36 particles with the Coulomb repulsion 1/r in a periodic 2D cell

36 identical classical particles lie in a periodic cell of area 36, which is a 60° rhombus. They and their images interact by v(r) = 1/r, in a uniform neutralizing background. Enclose e₀, the least value of the energy per particle e.

Bounds, including the one on the difference from the infinite crystal, are rounded outwards (lower ones down, upper ones up) after allowing for numerical error, which can move even a round value. Gaps come from the printed bounds.

The edges are 6.447, 6.447, and the wave exp(2πik·x) with indices (n₁ n₂) has k² = q/31.177, where q = n₁² + n₂² − n₁n₂. Take Ewald's split v = s + w with s = erfc(√π r)/r, and let a hat denote the Fourier transform. Then e = b + ½ Σ s(r) + ½ Σ m ŵ(k). The first sum is over a particle's partners and images, averaged over particles, and the second over k ≠ 0, with m = |Σ exp(2πik·x)|²/1296. The constant is b = [−ŝ(0) − w(0)]/2 = −2. Both sums are nonnegative, so e₀ ≥ −2.0001.

A Bravais lattice fits if its reciprocal basis has integer indices with determinant ±36. The best found are:
basis | q | first three r (partners) | ½ Σ s | ½ Σ m ŵ | e, at most
(6 0) (0 6) | 36, 36 | 1.075 (6), 1.861 (6), 2.149 (6) | 0.0197421053 | 0.0197421053 | −1.960515789
(1 6) (6 0) | 31, 36 | 0.997 (2), 1.075 (2), 1.174 (2) | 0.021824 | 0.021824 | −1.95635
(2 −4) (7 4) | 28, 37 | 0.948 (2), 1.089 (2), 1.254 (2) | 0.0257 | 0.0257 | −1.9486
(2 6) (6 0) | 28, 36 | 0.948 (2), 1.075 (2), 1.291 (2) | 0.0261 | 0.0261 | −1.9478
None of 304 numerical descents beats the first.

Following Delsarte and Yudin, move a function g(x) = Σ g_k cos(2πk·x)/36 from the first sum to the second. Both stay nonnegative if g lies below s summed over images and g_k ≥ −ŵ(k), and the bound rises by [g₀ − g(0)]/2. Linear programs find g, and Taylor bounds on boxes prove the inequality. Gaps are relative to the 0.0395 between b and the upper bound. Unused waves have g_k = 0, so their ½ Σ m ŵ is dropped, which is listed for the best trial on the same scale. The relaxed (dual) optimum can give an unused wave an impossible m ≤ −0.002, and the first with k² < 5.5 is named.
q up to | waves | lower bound | gap | dropped | violated | seconds
9 | 36 | −1.9958 | 89% | 50% | m(4 2) = −0.24 | 0.2
19 | 72 | −1.9856 | 64% | 50% | m(5 4) = −0.27 | 0.1
31 | 120 | −1.9808 | 51% | 50% | m(7 6) = −0.0044 | 0.2
67 | 252 | −1.9605663 | 0.13% | under 0.1% | m(9 8) = −0.048 | 0.7 (second of two passes)
103 | 378 | −1.96052099 | 0.013% | under 0.1% | – | 1.2
157 | 582 | −1.960515848 | 0.00015% | under 0.1% | – | 0.5 (second of two passes)
So −1.960515848 ≤ e₀ ≤ −1.960515789. The smallest gaps also reflect the solver's tolerance, which tightens from row to row.

Some waves of the best certificate, with m averaged over those related by symmetry (uncertified; 0 means zero within the solvers' tolerance):
indices | number | q | k | ŵ | ŵ + g_k | m, relaxed | m, trial
(1 1) | 6 | 1 | 0.179 | 3.65 | 3.67 | 0 | 0
(2 1) | 6 | 3 | 0.310 | 1.41 | 1.41 | 0 | 0
(2 2) | 6 | 4 | 0.358 | 1.03 | 1.03 | 0 | 0
(4 2) | 6 | 12 | 0.620 | 0.193 | 0.166 | 0 | 0
(4 3) | 12 | 13 | 0.646 | 0.163 | 0.136 | 0 | 0
(4 4) | 6 | 16 | 0.716 | 0.101 | 0.0732 | 0 | 0
(5 3) | 12 | 19 | 0.781 | 0.0645 | 0.0364 | 0 | 0
(5 4) | 12 | 21 | 0.821 | 0.0483 | 0.0231 | 0 | 0
(5 5) | 6 | 25 | 0.895 | 0.0277 | 0.00783 | 0 | 0
(6 3) | 6 | 27 | 0.931 | 0.0211 | 0.0022 | 0 | 0
(6 4) | 12 | 28 | 0.948 | 0.0185 | 0.0014 | 0 | 0
(6 5) | 12 | 31 | 0.997 | 0.0125 | 1.7×10⁻⁶ | 0 | 0
(6 6) | 6 | 36 | 1.075 | 0.00658 | 0 | 1 | 1
(7 4) | 12 | 37 | 1.089 | 0.00580 | 7.1×10⁻⁷ | 0 | 0
(7 5) | 12 | 39 | 1.118 | 0.00452 | 1.5×10⁻⁶ | 0 | 0
(7 6) | 12 | 43 | 1.174 | 0.00276 | 0.00032 | 0 | 0
(8 4) | 6 | 48 | 1.241 | 0.00151 | 0.0018 | 0 | 0
(7 7) | 6 | 49 | 1.254 | 0.00134 | 0.0015 | 0 | 0
(8 5) | 12 | 49 | 1.254 | 0.00134 | 0.0022 | 0 | 0
(8 6) | 12 | 52 | 1.291 | 0.000935 | 0.0020 | 0 | 0

The infinite triangular crystal has e = −1.960515789. The trial matches that, and nothing in this cell is more than 5.9×10⁻⁸ lower.